A moment hierarchy for Mn₁₂ as a cubane inside an eight-membered ring

Sites 1, 2, 3, 4 are Mn⁴⁺ (s = 3/2); sites 5…12 are Mn³⁺ (s = 2). H = Σ J Sᵢ·Sⱼ over 26 bonds (model values, cm⁻¹):
J = 60 on 1–5, 2–7, 3–9, 4–11
J = 30 on 1–6, 1–12, 2–6, 2–8, 3–8, 3–10, 4–10, 4–12
J = −10 on 1–2, 1–3, 1–4, 2–3, 2–4, 3–4
J = −5 on 5–6, 5–12, 6–7, 7–8, 8–9, 9–10, 10–11, 11–12
It has 1.0×10⁸ states and 8 site symmetries. Enclose its ground-state energy E₀.

Bounds, including those in the coupled state's steps, are rounded outwards (lower ones down, upper ones up). Gaps and percentages come from the printed bounds.

Luttinger–Tisza. As a matrix, J + diag(μ) ⪰ 0 for μ = 181.8 on {1,2,3,4} and 57.5 on {5…12}. Then H + ½Σ μSᵢ² is a sum of squares, and E₀ ≥ −½Σ μ s(s+1) = −½(4×181.8×3.75 + 8×57.5×6) ≥ −2743.5. With s² instead, unentangled states have ⟨H⟩ ≥ −1738.1.

Or split H into solvable pieces and their symmetry images, and add up the minima. S(A) sums the spins on the sites A:
  30 S₁·S(5,6) ≥ −30×(3/2)×(4 + 1) = −225 [8 images]
  −10 S₁·S₂ ≥ −10×(3/2)×(3/2) = −22.5; likewise S₁·S₄, S₂·S₃ and S₃·S₄
  −10 S₁·S₃ ≥ −10×(3/2)×(3/2) = −22.5; likewise S₂·S₄
  −5 S₅·S₆ ≥ −5×2×2 = −20; likewise S₅·S₁₂, S₆·S₇, S₇·S₈, S₈·S₉, S₉·S₁₀, S₁₀·S₁₁ and S₁₁·S₁₂
Pairs in several pieces get their full J: 2×30 = 60 on 1–5 (and pairs equivalent by symmetry). So E₀ ≥ −8×225 − 4×22.5 − 2×22.5 − 8×20 = −2095. Luttinger–Tisza's optimum would make 30 S₁·S(5,6) ≈ −285, below its minimum.

From above, couple spins of sizes a and b to c (a ⊗ b → c), step by step. In a coupled state Sᵢ acts as gᵢS(A) (projection theorem), with g = 1 at first. Joining A to B adds the energy K times the product S(A)·S(B), where K = Σ J gᵢgⱼ over the bonds between them:
  Align S(5,6,12) to 6: g = 1/3, inner bonds −2×5×4 = −40.
  Align S(8,9,10) to 6: g = 1/3, inner bonds −2×5×4 = −40.
  S₃ with S(8,9,10), 3/2 ⊗ 6 → 9/2: product (24.75 − 3.75 − 42)/2 = −10.5, K = 2×30×(1/3) + 60×(1/3) = 40, energy −420; g scales by (3.75 − 10.5)/24.75 = −3/11 and 14/11.
  S(3,8,9,10) with S₁₁, 9/2 ⊗ 2 → 13/2: product (48.75 − 24.75 − 6)/2 = 9, K = −5×(14/33) = −70/33, energy −210/11; g scales by (24.75 + 9)/48.75 = 9/13 and 4/13.
  S₁ with S(5,6,12), 3/2 ⊗ 6 → 9/2: product (24.75 − 3.75 − 42)/2 = −10.5, K = 60×(1/3) + 2×30×(1/3) = 40, energy −420; g scales by (3.75 − 10.5)/24.75 = −3/11 and 14/11.
  S(1,5,6,12) with S(3,8,9,10,11), 9/2 ⊗ 13/2 → 11: product (132 − 24.75 − 48.75)/2 = 29.25, K = −10×(−3/11)×(−27/143) − 5×(4/13)×(14/33) = −5510/4719, energy −8265/242; g scales by (24.75 + 29.25)/132 = 9/22 and 13/22.
  S(1,3,5,6,8…12) with S₄, 11 ⊗ 3/2 → 19/2: product (99.75 − 132 − 3.75)/2 = −18, K = −2×10×(−27/242) + 2×30×(21/121) + 60×(2/11) = 2850/121, energy < −423.966; g scales by (132 − 18)/99.75 = 8/7 and −1/7.
  S(1,3,4,5,6,8…12) with S₇, 19/2 ⊗ 2 → 23/2: product (143.75 − 99.75 − 6)/2 = 19, K = −2×5×(24/121) = −240/121, energy −4560/121; g scales by (99.75 + 19)/143.75 = 19/23 and 4/23.
  S(1,3…12) with S₂, 23/2 ⊗ 3/2 → 10: product (110 − 143.75 − 3.75)/2 = −18.75, K = −2×10×(−2052/19481) − 10×(−19/161) + 2×30×(456/2783) + 60×(4/23) > 23.55269, energy < −441.612.
So E₀ ≤ −2×40 − 2×420 − 210/11 − 8265/242 − 423.966 − 4560/121 − 441.612 < −1876.5, with S = 10.

Matrix-product states of spin 10 keeping 10, 30 and 100 multiplets (3 s) certify E₀ ≤ −1954.9, −1955.360 and −1955.364. From below, minimize ⟨H⟩ over moments that obey ⟨O†O⟩ ≥ 0 for O in a growing span of operators, and two commutator conditions that any ground state meets. Quadratics are Sᵢ·Sⱼ, Sᵢ×Sⱼ and the symmetric traceless tensors SᵢᵃSⱼᵇ (also with i = j). Gaps are relative to the best trial energy, −1955.364:
  the identity and the 12 spins, which is Luttinger–Tisza with the best μ (13 moments, <0.1 s): E₀ ≥ −2741.9, gap 40%
  + quadratics on the 26 bonds (163 moments, 0.2 s): E₀ ≥ −1962.6, gap 0.37%
  + quadratics on 54 pairs within distance 2 (320 moments, 0.7 s): E₀ ≥ −1958.8, gap 0.18%
  + quadratics on all 66 pairs (330 moments, 1 s): E₀ ≥ −1957.7, gap 0.12%
  + ⟨[H, Sᵢ·Sⱼ×Sₖ]⟩ = 0 (330 moments, 1 s): E₀ ≥ −1957.4, gap 0.10%
  + ⟨[O†, [H, O]]⟩ ≥ 0 (330 moments, 4 s): E₀ ≥ −1957.2, gap 0.094%
  + Sᵢ(Sⱼ·Sₖ) and Sᵢ·Sⱼ×Sₖ on connected sites (2624 moments, 27 s): E₀ ≥ −1955.407, gap 0.0022%
So −162.9506 ≤ E₀/12 ≤ −162.9470. Entanglement gains at least −1738.1 + 1955.364 = 217.264 cm⁻¹, and the enclosure's width, 0.043, is 0.020% of that.

The quadratics gain 784.2 in reaching −1957.7. That bound falls to −2017.2 (8% of the gain lost) without Sᵢ·Sⱼ, falls to −2393.8 (56% of the gain lost) without Sᵢ×Sⱼ and barely changes without the tensors.

Uncertified mean ⟨Sᵢ·Sⱼ⟩ in the last relaxation (trial state in brackets), for 50 of the 66 pairs:
  distance 1: 1.90 (1.90) on 4 pairs like 1–2, 1.80 (1.80) on 2 pairs like 1–3, −3.80 (−3.80) on 4 pairs like 1–5, −3.23 (−3.23) on 8 pairs like 1–6, 3.90 (3.90) on 8 pairs like 5–6
  distance 2: −2.62 (−2.62) on 8 pairs like 1–7, −2.64 (−2.64) on 8 pairs like 1–8
  distance 3: 3.70 (3.70) on 8 pairs like 5–8
The pieces' gap of 7.1% arises as the trial state's unrounded correlations give 30 S₁·S(5,6) ≈ −211 against −225, −10 S₁·S₂ ≈ −19.0 against −22.5, −10 S₁·S₃ ≈ −18.0 against −22.5 and −5 S₅·S₆ ≈ −19.51 against −20.

With ⟨H⟩ at most the trial energy, quadratics and commutators certify that in any ground state ⟨Sᵢ·Sⱼ⟩, averaged over the 8 pairs like 5–6, is in [3.88, 3.91], out of [−6, 4]. Likewise 109 ≤ S(S+1) ≤ 110.5, so the total spin is 10. As no loop is frustrated, Lieb–Mattis agrees.